Torsional levels of 1,1-dimethylhydrazine

Let φ be the (lone pair)–N–N–(lone pair) dihedral angle of 1,1-dimethylhydrazine (SMILES CN(C)N). In cm⁻¹, on 2π-periodic functions,

H = −F d²/dφ² + V, F = 9.37, V = 904 + 450 cos φ + 780 cos 2φ + 531 cos 3φ + 9 cos 4φ + 28 cos 5φ.

V was fitted to MP2/def2-TZVP energies along a relaxed scan (rms error 8 cm⁻¹), and F to the inverse reduced moment of inertia; the rounded numbers define H. Let E₀ < E₁ < … be the levels whose states are even in φ. Bound the ground level E₀ and the spacings above it, and find what they prove about the shape of 1,1-dimethylhydrazine. All claims are about this model, not about experiment.

Bounds, including derived ones, the tabulated min U and any figure marked "at least", are rounded outwards (lower ones down, upper ones up). Percentages come from the printed numbers.

Between 0° and 180°, V peaks at 0° (2702.0) and 139° (978.9). The well at 76° has V = 0.20 and V″ = 5101.3, so its harmonic quantum is √(2·9.37·5101.3) = 309.19 and its harmonic ground level 154.80. The well at 180° has V = 684.00 and V″ = 2665.0, so its harmonic quantum is √(2·9.37·2665.0) = 223.48 and its harmonic ground level 795.74.

For any S(φ), Barta's inequality with exp S gives E₀ ≥ min U, where U = V − 9.37(S″ + S′²). A cosine series S makes U a polynomial in cos φ, whose minimum is checked by Sturm's theorem.

S = 3.35 cos φ − 3.42 cos 2φ gives U ≈ 632.2 + 696.1 cos φ + 704.4 cos 2φ + 316.3 cos 3φ + 228.2 cos 4φ + 28.0 cos 5φ, with the minima 119.2 at 74° and 119.0 at 122°.

S = 1.054 cos φ − 3.097 cos 2φ − 0.759 cos 3φ gives a U with the minima 144.74 at 68°, 144.67 at 88° and 622 at 180°.

S = 2.2453 cos φ − 4.3019 cos 2φ − 0.3923 cos 3φ − 0.236 cos 4φ gives a U with the minima 148.41 at 66°, 148.39 at 86° and 148.41 at 135°.

cosines in S | best min U found | distance to the upper bound 150.859595, relative to the zero-point energy 151 | time
1 | 0.2 | 99.8% | 60 ms
2 | 119.0 | 21% | 90 ms
3 | 144.6 | 4.1% | 100 ms
4 | 148.3 | 1.7% | 200 ms
6 | 150.59 | 0.18% | 300 ms
8 | 150.816 | 0.029% | 500 ms
12 | 150.8573 | 0.0015% | 1.2 s

Excited levels need another argument. Keep cos mφ for m ≤ M. Within the omitted waves H ≥ 9.37m², and only the first 5 of them couple back, so a finite matrix bounds every level from below. That floor passes E₃ only from m ≈ √(784.0/9.37) = 9.1. The upper ends are Ritz values, and the results after this table use M = 24. Rows that would repeat the one above are left out.

M | E₀ | E₃ | time
8 | [139, 156] | [726, 786] | 10 ms
12 | [150.853, 150.873] | [784.004, 784.018] | 10 ms
16 | [150.85954, 150.85973] | [784.01031, 784.01046] | 20 ms
20 | [150.859594, 150.859595] | [784.010354, 784.010355] | 20 ms

In this table Barta's bound with 4 cosines is passed at M = 12. The lowest harmonic level, 154.80, is too high by at least 3.9.

With E₁ in [441.1692, 441.1693], the spacing E₁ − E₀ is 290.30 to 290.31. The same truncation works in the other sector, where the bounds are subtracted before rounding. Among sin mφ, the lowest level is 5.8×10⁻⁹ to 8.6×10⁻⁹ above E₀. E₀ is about 828.0 below the lowest peak, at 139°.

Which levels belong to the well at 180°? A Ritz vector's residual, over the certified distance to the neighbouring levels, bounds the error in any probability (Davis–Kahan), here by 7×10⁻⁵. The weights from 139° to 180°, with its symmetric images, are:

level | energy | weight
E₀ | [150.859594, 150.859595] | ≤ 0.001
E₁ | [441.1692, 441.1693] | ≤ 0.001
E₂ | [707.3731, 707.3732] | [0.001, 0.003]
E₃ | [784.010354, 784.010355] | [0.992, 0.993]

So E₃ is the first of these levels to lie mostly in that range, and it is below the well's rim, 978.9. That conformer of 1,1-dimethylhydrazine is 633.15 to 633.16 cm⁻¹ above the ground level. Against the well at 76°, the minima alone would say 683.80, and the harmonic levels 640.94.

Gaps and ratios use the printed bounds unless stated. Intermediate decimals and uncertified values are each rounded from full precision, but the harmonic levels and the differences between wells use the printed ones.